Critical couplings of the finite-range well r(1 − r³)², from Birman–Schwinger traces

In the continuum in three dimensions, H = −∇² − g v(r) (ħ = 1, mass ½), with v(r) = r(1 − r³)² for r < 1 and v = 0 beyond. Bound states with ℓ = 3 appear at couplings g₁ < g₂ < …. Bound the first two from the sums Tₙ = Σⱼ gⱼ⁻ⁿ, then repeat for ℓ = 4 and for ℓ = 5.

Bounds are rounded outwards (lower ones down, upper ones up). Percentages come from the printed numbers.

At zero energy the radial function is r³f, with f″ + 8f′/r = −g v f and f(0) = 1. It joins 1/r⁴ at r = 1 when the Jost function D(g) = f(1) + f′(1)/7 vanishes. In f = Σ(−g)ⁿfₙ, with f₀ = 1, the step from v fₙ to fₙ₊₁ turns r^p into r^(p+2)/((p + 2)(p + 9)). With D = Σ(−g)ⁿdₙ, so that dₙ₊₁ = ∫₀¹ r v fₙ dr/7:

v f₀ = r − 2r⁴ + r⁷
f₁ = r³/30 − r⁶/39 + r⁹/144
d₁ = 1/21 − 1/21 + 1/63 = 1/63 ≈ 0.01587302
v f₁ = r⁴/30 − 6r⁷/65 + 857r¹⁰/9360 − 37r¹³/936 + r¹⁶/144
f₂ = r⁶/2340 − r⁹/1560 + 857r¹²/2134080 − 37r¹⁵/308880 + r¹⁸/64800
d₂ = 1/1260 − 2/1365 + 857/786240 − 37/98280 + 1/18144 = 229/2358720 ≈ 0.00009708656
d₃ ≈ 3.206678×10⁻⁷, d₄ ≈ 6.660536×10⁻¹⁰, d₅ ≈ 9.516613×10⁻¹³, d₆ ≈ 9.930782×10⁻¹⁶

Decimals are shown rounded, and later steps use unrounded values. D is the determinant Π(1 − g/gⱼ) of a positive kernel, so T₁ = d₁, T₂ = d₁T₁ − 2d₂, and so on by Newton's identities:

T₂ = 1/3969 − 229/1179360 = 53/917280 ≈ 0.00005777952
T₃ = 53/57788640 − 229/148599360 + 74693/77643165600 = 349/1032292800 ≈ 3.380824×10⁻⁷
T₄ ≈ 5.366387×10⁻⁹ − 5.609615×10⁻⁹ + 5.089966×10⁻⁹ − 2.664215×10⁻⁹ ≈ 2.182523×10⁻⁹
T₅ ≈ 1.453404×10⁻¹¹, T₆ ≈ 9.788047×10⁻¹⁴

Positivity means Tₙ^(−1/n) < g₁ < Tₙ₋₁/Tₙ. By Bonferroni's inequalities, the first zero of D cut off at order n is a lower bound for odd n and an upper one for even n. A validated node count gives 147.423 < g₁ < 147.424, and brackets give each printed bound's relative error, from the middle of that interval.

n | Tₙ^(−1/n) | Tₙ₋₁/Tₙ | zero at order n
1 | 63 (57%) | none | 63 (57%)
2 | 131 (11%) | 275 (87%) | none
3 | 143.5 (2.7%) | 171 (16%) | 110 (25%)
4 | 146.3 (0.76%) | 155.0 (5.1%) | none
5 | 147.06 (0.25%) | 150.2 (1.9%) | 142.6 (3.3%)
6 | 147.30 (0.084%) | 148.5 (0.73%) | 148.19 (0.52%)

Four traces also define a 2×2 Ritz problem, (T₁ − gT₂)(T₃ − gT₄) = (T₂ − gT₃)², or g² − 1279.830g + 171777.5 = 0. Its roots G₁ ≈ 152.356 and G₂ ≈ 1127.5 give g₁ ≤ 152.4, 1.5 times closer than T₃/T₄, and g₂ ≤ 1128. Taking G₂⁻⁴ ≈ 6.19×10⁻¹³ out of T₄ raises that trace's bound from 146.305 to g₁ ≥ 146.315, which removes 0.89% of its error. Taking G₁⁻³ ≈ 2.8276×10⁻⁷ out of T₃ gives g₂ ≥ 262, which is 27% below the node count's g₂ ≈ 359.96.

For ℓ = 4, the divisor is (p + 2)(p + 11) and D = f(1) + f′(1)/9:
v f₀ = r − 2r⁴ + r⁷
f₁ = r³/36 − r⁶/45 + r⁹/162
d₁ = 1/27 − 1/27 + 1/81 = 1/81 ≈ 0.01234568
v f₁ = r⁴/36 − 7r⁷/90 + 127r¹⁰/1620 − 14r¹³/405 + r¹⁶/162
f₂ = r⁶/3240 − 7r⁹/14580 + 127r¹²/408240 − 7r¹⁵/72900 + r¹⁸/78732
d₂ = 1/1944 − 7/7290 + 127/174960 − 14/54675 + 1/26244 = 163/2624400 ≈ 0.00006210943
d₃ ≈ 1.751058×10⁻⁷, d₄ ≈ 3.186391×10⁻¹⁰
T₂ = 1/6561 − 163/1312200 = 37/1312200 ≈ 0.00002819692
T₃ = 37/106288200 − 163/212576400 + 32831/62497461600 = 1333/12499492320 ≈ 1.066443×10⁻⁷
T₄ ≈ 1.3165967×10⁻⁹ − 1.7512948×10⁻⁹ + 2.1617997×10⁻⁹ − 1.2745563×10⁻⁹ ≈ 4.525453×10⁻¹⁰
Then g² − 1859.588g + 375912.8 = 0, so 216.8 ≤ g₁ ≤ 231 and, from T₃, 340 ≤ g₂ ≤ 1629.

For ℓ = 5, the divisor is (p + 2)(p + 13) and D = f(1) + f′(1)/11:
v f₀ = r − 2r⁴ + r⁷
f₁ = r³/42 − r⁶/51 + r⁹/180
d₁ = 1/33 − 1/33 + 1/99 = 1/99 ≈ 0.01010101
v f₁ = r⁴/42 − 8r⁷/119 + 1469r¹⁰/21420 − 47r¹³/1530 + r¹⁶/180
f₂ = r⁶/4284 − 2r⁹/5355 + 1469r¹²/5911920 − 47r¹⁵/596700 + r¹⁸/93960
d₂ = 1/2772 − 8/11781 + 1469/2827440 − 47/252450 + 1/35640 = 1829/42411600 ≈ 0.00004312499
d₃ ≈ 1.059409×10⁻⁷, d₄ ≈ 1.713222×10⁻¹⁰
T₂ = 1/9801 − 1829/21205800 = 409/25918200 ≈ 0.00001578042
T₃ = 409/2565901800 − 1829/4198748400 + 216571/681420940200 ≈ 4.161479×10⁻⁸
T₄ ≈ 4.203514×10⁻¹⁰ − 6.805304×10⁻¹⁰ + 1.0701099×10⁻⁹ − 6.852890×10⁻¹⁰ ≈ 1.246419×10⁻¹⁰
Then g² − 2561.816g + 728719.8 = 0, so 299.3 ≤ g₁ ≤ 326 and, from T₃, 428 ≤ g₂ ≤ 2236.

In these two cases node counts give g₁ ≈ 219.73 and 305.40, and g₂ ≈ 468.35 and 589.90, so g₂/g₁ goes from 2.44 to 2.13 and 1.93. Bargmann's 1/T₁ now falls short of g₁ by 63% and 68%, and T₂^(−1/2) by 14% and 18%. These intervals don't order the second ℓ = 3 level and the first ℓ = 5 level, which the node count puts at g ≈ 359.96 and 305.40.